Necessary and sufficient conditions for the well r/sinh(r) to bind

In the continuum in three dimensions, H = −∇² − g v(r) (ħ = 1, mass ½), with v(r) = r/sinh(r). For angular momenta ℓ = 0, 1, 2, 4, 6, 7 and 8, bound the coupling at which the first bound state appears.

Bounds and their coefficients are rounded outwards (lower bounds down, sufficient couplings up). The table of lower bounds and the errors come from the printed numbers.

With t = ln r and λ = ℓ + ½, a sector binds exactly when some w(t), which stands for √r times the radial function, has ∫(w′² + λ²w²) dt < g∫q w² dt, where q = r²v. Hölder's inequality and the sharp Sobolev inequality on the line then require g^p I(p) ≥ C(2λ)^(2p−1), with I(p) = ∫q^p dt and C = p^p Γ(p)²/((p − 1)^(p−1) Γ(2p)) (Glaser–Martin–Grosse–Thirring). p = 1 is Bargmann's condition.

I(1) = ∫ r²/sinh(r) dr ≈ 4.20720, so g ≥ 0.47537λ
I(5/4) = ∫ r^(11/4)/(sinh(r))^(5/4) dr ≈ 4.76310, so g ≥ 0.73969λ^(6/5)
I(3/2) = ∫ r^(7/2)/(sinh(r))^(3/2) dr ≈ 5.52591, so g ≥ 0.81704λ^(4/3)
I(2) = ∫ r⁵/sinh²(r) dr ≈ 7.77696, so g ≥ 0.82812λ^(3/2)
I(3) = ∫ r⁸/sinh³(r) dr ≈ 16.9426, so g ≥ 0.75182λ^(5/3)
I(4) = ∫ r¹¹/sinh⁴(r) dr ≈ 39.3504, so g ≥ 0.68509λ^(7/4)
I(6) = ∫ r¹⁷/sinh⁶(r) dr ≈ 232.260, so g ≥ 0.60177λ^(11/6)
p → ∞ is Hardy's bound. q peaks at r ≈ 2.98, where dq/dr = 3r²/sinh(r) − r³ cosh(r)/sinh²(r) vanishes, and q ≤ 3830/1421 gives g ≥ 0.37101λ².

The resulting lower bounds on g are:
ℓ | p = 1 | 5/4 | 3/2 | 2 | 3 | 4 | 6 | ∞
0 | 0.237 | 0.3219 | 0.3242 | 0.292 | 0.236 | 0.203 | 0.168 | 0.0927
1 | 0.713 | 1.20 | 1.40 | 1.521 | 1.477 | 1.39 | 1.26 | 0.834
2 | 1.18 | 2.22 | 2.77 | 3.27 | 3.4621 | 3.405 | 3.22 | 2.31
4 | 2.13 | 4.49 | 6.07 | 7.90 | 9.22 | 9.525 | 9.483 | 7.51
6 | 3.08 | 6.99 | 9.91 | 13.7 | 17.0 | 18.12 | 18.611 | 15.6
7 | 3.56 | 8.30 | 11.9 | 17.0 | 21.6 | 23.28 | 24.194 | 20.8
8 | 4.04 | 9.64 | 14.1 | 20.5 | 26.6 | 28.9 | 30.43 | 26.8

As v never rises, the s wave also needs √g ∫√v dr ≥ π/2 (Calogero–Cohn), and ∫√v dr ≈ 3.84257 gives g ≥ 0.167. Martin's s-wave condition is g² ∫v dr ∫r²v dr ≥ 1. Here ∫v dr ≈ 2.46740 and ∫r²v dr ≈ 12.1761, so g ≥ 0.182.

Any trial w gives a sufficient coupling, the left side's integral over the right's. Calogero's has a kink at r = R, and the Sobolev optimizers are smooth.
ℓ = 0: √min(r/R, R/r) with R = 2.7 gives 1/2.6782, or 0.374. √sech(ln(r/2.6)) gives (3π/8)/3.56901, or 0.3301.
ℓ = 1: min(r/R, R/r)^(3/2) with R = 2.9 gives 3/1.4663, or 2.05. sech(3 ln(r/2.7)/2) gives 4/2.60212, or 1.5373.
ℓ = 2: min(r/R, R/r)^(5/2) with R = 2.9 gives 5/0.98225, or 5.10. sech²(5 ln(r/2.8)/4) gives 8/2.30288, or 3.4740.
ℓ = 4: min(r/R, R/r)^(9/2) with R = 2.9 gives 9/0.57920, or 15.54. sech³(3 ln(r/2.9)/2) gives (576/35)/1.71545, or 9.594.
ℓ = 6: min(r/R, R/r)^(13/2) with R = 3 gives 13/0.40779, or 31.9. sech⁵(13 ln(r/2.9)/10) gives (6656/231)/1.54629, or 18.6342.
ℓ = 7: min(r/R, R/r)^(15/2) with R = 3 gives 15/0.35485, or 42.3. sech⁵(3 ln(r/2.9)/2) gives (2560/77)/1.36688, or 24.324.
ℓ = 8: min(r/R, R/r)^(17/2) with R = 3 gives 17/0.31396, or 54.2. sech⁸(17 ln(r/2.9)/16) gives (32768/715)/1.49309, or 30.695.

A validated node count gives the true thresholds, and relative errors are measured from the middle of its interval. The table has them for the better upper bound and for the best finite p above. Its last columns share out the latter's loss, unless that is negligible, between the two inequalities, in the true state (uncertified).
ℓ | between | upper bound's error | p | its error | Hölder's share | Sobolev's
0 | 0.32850 and 0.32851 | 0.49% | 3/2 | 1.3% | 76% | 24%
1 | 1.53230 and 1.53232 | 0.33% | 2 | 0.74% | 71% | 29%
2 | 3.47105 and 3.47106 | 0.085% | 3 | 0.26% | 77% | 23%
4 | 9.5667 and 9.5668 | 0.28% | 4 | 0.44% | 61% | 39%
6 | 18.62689 and 18.62690 | 0.039% | 6 | 0.085% | 68% | 32%
7 | 24.2694 and 24.2695 | 0.22% | 6 | 0.31% | 57% | 43%
8 | 30.6538 and 30.6539 | 0.13% | 6 | 0.73% | 55% | 45%